³²S in the s1/2–d3/2 shell model with a surface delta force

³²S is modelled as two protons and two neutrons outside an inert ²⁸Si core, in the finite basis of the orbits 1s1/2 and 0d3/2 at ε = 0 and 1.3 MeV. They interact only through the surface delta force −4πA δ(Ω₁₂), with all radial integrals set to 1 and A = 0.7 MeV for pairs of isospin 0 and 0.5 MeV for isospin 1. Bound the ground-state energy E, the lowest of 51 levels.

Bounds are rounded outwards (lower ones down, upper ones up). Gaps come from the printed numbers.

Diagonal elements of the interaction V, in MeV:
s1/2–s1/2, J = 0, 1: −0.50, −0.70
s1/2–d3/2, J = 1, 2: −1.40, −0.84 (T = 0) and 0, −0.40 (T = 1)
d3/2–d3/2, J = 0…3: −1.00, −0.84, −0.20, −0.84
Between J = 0 pairs in s1/2, d3/2, V ≈ [−0.50, −0.71; −0.71, −1.00].

Average over all determinants of protons (s1/2)², neutrons (s1/2)². Pair counts times means of the unrounded V, isospin 0 then 1, are 3·(−0.700) + 3·(−0.500) for s1/2–s1/2. With Σε = 0, this centroid, which E can't exceed, is about −3.60.

H is the sum over 6 pairs of V + (ε₁ + ε₂)/3, whose lowest eigenvalues, with their (J, T), are at least −1.550 (1, 0), −1.048 (0, 1), −0.746 (1, 0) and −0.407 (2, 0). So E ≥ 6·(−1.550) ≥ −9.30. By Yang's bound one pair state holds at most 4·10/(2·12) = 5/3 pairs, so filling the multiplets gives E ≥ 5·(−1.550) + 1·(−1.048) ≥ −8.80.

Minimizing ⟨H⟩ over two-body density matrices that obey necessary conditions gives a lower bound. Coupled to good angular momentum, the matrix has 15 entries. D, Q and G require ⟨O†O⟩ ≥ 0 for O = aa, a†a† and a†a, and T1 and T2 require ⟨O†O + OO†⟩ ≥ 0 for a†a†a† and a†a†a, in blocks labelled by the rank and isospin of O. Where a row's optimum clearly violates a block not yet imposed, one is named.
conditions | blocks, largest size | E ≥ | gap | violated eigenvalue | time
D | 6, 3 | −9.297 | 262% | G(0, 1): −0.67 | 10 ms
DQ | 12, 3 | −9.297 | 262% | G(0, 1): −0.67 | 30 ms
DG | 14, 4 | −5.218 | 2.9% | T2(3/2, 1/2): −0.015 | 40 ms
DQG | 20, 4 | −5.218 | 2.9% | T2(3/2, 1/2): −0.015 | 40 ms
+T1 | 27, 5 | −5.207 | 2.2% | T2(1/2, 1/2): −0.0080 | 60 ms
+T2 | 36, 17 | −5.188 | 0.95% | – | 0.1 s
From above, Hartree–Fock (60 ms) gives −3.874 and diagonalization (51 states, 10 ms) gives −5.173. So −5.188 ≤ E ≤ −5.173 MeV, with the lower bound from the +T2 row, whose own certificate isn't printed. Gaps to that upper bound are shares of 1.573 MeV, the trial state's gain below the centroid.

In the trial state, the DQG certificate's squares make up its gap of 0.045 MeV (G 57%, D 43%). Of its 8 G blocks, these matter most. Listed, from unrounded values, are the lowest eigenvalue at the DQ optimum, the MeV lost if the block is dropped, its squares' value in the trial state, and the main transitions in its leading square.
block | eigenvalue | loss | value | transitions
(1, 0) | −0.66 | 2.1 | 0.01 | 72% d3/2→d3/2, 16% s1/2→s1/2, 11% d3/2→s1/2
(0, 1) | −0.67 | 0.51 | <0.001 | 68% d3/2→d3/2, 32% s1/2→s1/2

The orbits' occupations (uncertified), and the number of pairs in the fullest J = 0 isotriplet, with I the total spin:
optimum | s1/2 | d3/2 | pairs | ⟨I²⟩
DQ | 1.59 | 2.41 | <0.001 | −8.4
DQG | 2.40 | 1.60 | 1.63 | 0.0
+T1 | 2.53 | 1.47 | 1.93 | 0.0
+T2 | 2.47 | 1.53 | 1.81 | 0.0
Hartree–Fock | 2.83 | 1.17 | 1.63 | 5.5
diagonalization | 2.56 | 1.44 | 2.01 | 0

The lowest level of each of these spins, with the same H, has these two lower bounds and upper bound:
I | DQG | +T2 | E ≤
0 | −5.22 | −5.19 | −5.17
2 | −4.19 | −4.05 | −4.00
4 | −1.34 | −1.26 | −1.25
Above the I = 0 level, I = 2 lies at 1.12 to 1.19 and I = 4 lies at 3.91 to 3.94 MeV.